Jaynes–Cummings–Hubbard model on the anisotropic triangular lattice at filling 1

Each site of the infinite anisotropic triangular lattice (parallel chains, joined by zigzag bonds) holds any number of photons a, and one two-level atom with lowering operator σ, so that n = a†a + σ†σ counts excitations. A site has 2 chain bonds and 4 zigzag bonds.
H = −Σ_chain K_ij − 2 Σ_zigzag K_ij + Σ u_i, with K_ij = a_i†a_j + h.c. and u = −60(a†σ + σ†a).
Bound e, the lowest energy per site at mean density ⟨n⟩ = 1.

Bounds and percentage ranges are rounded outwards (lower ends down, upper ends up). Gaps and other percentages come from the printed numbers.

Anderson's bound writes H as a sum of overlapping cluster Hamiltonians h, each at least its lowest level. A chemical potential handles the density: replacing u by v = u + 40n shifts e by 40. Each h conserves N = Σ n, so small N can be diagonalized (levels at or near the minimum are rounded down, to certified floors). For the tail of large N, h is bounded by a sum of one-site floors, since ±K_ij ≤ n_i + n_j, and a tangent to the lower polariton, −60√n, gives u ≥ −45 − 20n.
A chain bond has h = −K₁₂ + 0.1(v₁ + v₂). On |σ, σ⟩, |a, σ⟩, |a, a⟩, |aσ, 0⟩, |a², 0⟩ (symmetrized) it is [8, −6√2, 0, 0, 0; −6√2, 8, −6√2, −1, 0; 0, −6√2, 8, 0, −2; 0, −1, 0, 8, −6√2; 0, 0, −2, −6√2, 8]. For N = 0…4 the lowest levels are 0, −2.521, −4.3845, −4.179, −3.517. For whole n the floor is n − 4.5 ≥ n − 4.5 on each end, so h ≥ N − 9, which is at least −4 from N = 5 on.
A zigzag bond has 2 times the h of a chain bond.
So e ≥ −40 − 4.3845 + 2 × (−8.769) ≥ −61.923.

Trial states bound e from above. The best Gutzwiller product of one-site states that was found has probabilities P(0), P(1), … ≈ 0.015, 0.970, 0.015, <0.001, … with |⟨a⟩| = 0.23 and |⟨σ⟩| = 0.14. From its unrounded amplitudes, on-site energy −59.4777 and hopping −0.534 give e ≤ −60.011. Products of clusters of 2 sites, holding 1/4 of the zigzag bonds, give −60.085. Those of 3 sites, holding 1/3 of the chain bonds and 1/3 of the zigzag bonds, give −60.134. Those of 4 sites, holding 1/4 of the chain bonds and 1/2 of the zigzag bonds, give −60.194. A pair gas starts from n = 1 everywhere, each site in its lowest state, with energy −60. Exciting a bond to the normalized first-order correction to its two sites costs Δ = 600/17, with matrix element τ = 1.213 and 2.425 on chain and zigzag bonds. Let ψ be the square root of a distribution that excites disjoint bonds with weight y² each, y = 0.033 and 0.066. As ψ ≥ 0 and no off-diagonal element of H is positive, other hops can be dropped, and a bond that is excited with probability w adds at most w(Δ − 2τ/y). The monomer–dimer recursion gives w ≥ 0.001049 and 0.004210. With 1 and 2 bonds per site that adds at most −0.361, so e ≤ −60.361.

In the table, a cluster's bonds first have equal weights within a class, each with its share of its ends. Then each u, n and bond gets its own weight. The chemical potential is optimized for every entry. Sectors up to the listed N are certified one by one, on symmetric states, which hold the lowest level by Perron–Frobenius. Gaps from the reweighted bounds to −60.361 are relative to T = 0.696, the size of the retained hopping energy in the pair gas.
clusters | sites | N ≤ | states in the largest sector | e ≥ (equal) | e ≥ (reweighted) | gap | seconds
bonds | 2, 2 | 18 | 37 | −61.923 | −61.923 | 224% | 0.2
pairs of adjacent bonds of one class | 3, 3 | 12 | 301 | −61.423 | −61.325 | 139% | 2
triangles | 3 | 8 | 137 | −61.330 | −61.315 | 137% | 0.3
two triangles on one bond | 4, 4 | 21 | 12404 | −61.086 | −61.049 | 99% | 23

Once averaged over the lattice's symmetries, a state has the same ⟨n⟩, ⟨u⟩ and ⟨K⟩ throughout each class, and reweighting exploits that. The optimum of the equally weighted two triangles on one bond has these uncertified averages:
part | averages | its best share of the class's u or K
α: 2 sites of degree 2 | ⟨n⟩ = 1.00, ⟨u⟩ = −58.87 | <0.01
β: 2 sites of degree 3 | ⟨n⟩ = 1.00, ⟨u⟩ = −58.50 | 0.01
2 chain bonds α–β | ⟨K⟩ = 0.43 | 0.01
2 zigzag bonds α–β | ⟨K⟩ = 0.51 | 0.01
1 zigzag bond β–β | ⟨K⟩ = 0.50 | <0.01
γ: 2 sites of degree 3 | ⟨n⟩ = 1.00, ⟨u⟩ = −58.55 | 0.72
δ: 2 sites of degree 2 | ⟨n⟩ = 1.00, ⟨u⟩ = −58.76 | 0.27
1 chain bond γ–γ | ⟨K⟩ = 0.45 | 0.99
4 zigzag bonds γ–δ | ⟨K⟩ = 0.49 | 0.99
After reweighting, ⟨u⟩ = −58.63 to −58.61 on sites, ⟨K⟩ = 0.44 on chain bonds and ⟨K⟩ = 0.50 on zigzag bonds. Leaving the weights of n, of u or of the bonds unoptimized gives −61.079, −61.085 or −61.068. With all weights free, also making equivalent sites agree on every P(n) up to n = 4 gives −61.046. Thus −61.046 ≤ e ≤ −60.361, and the Gutzwiller bound is too high by 50% to 149% of T.

With the hopping scaled by s, using reweighted triangles:
s | e ≥ | Gutzwiller e ≤
1/4 | −60.070 | −60.000
1/2 | −60.298 | −60.000
3/4 | −60.708 | −60.000
5/4 | −62.117 | −60.442
3/2 | −63.097 | −61.285
2 | −65.493 | −63.646
As e is concave in s, the true hopping energy at s = 1 is at least (−65.493 + 60.361)/1 = −5.132 and at most (−60.361 + 60.07)/0.75 = −0.388.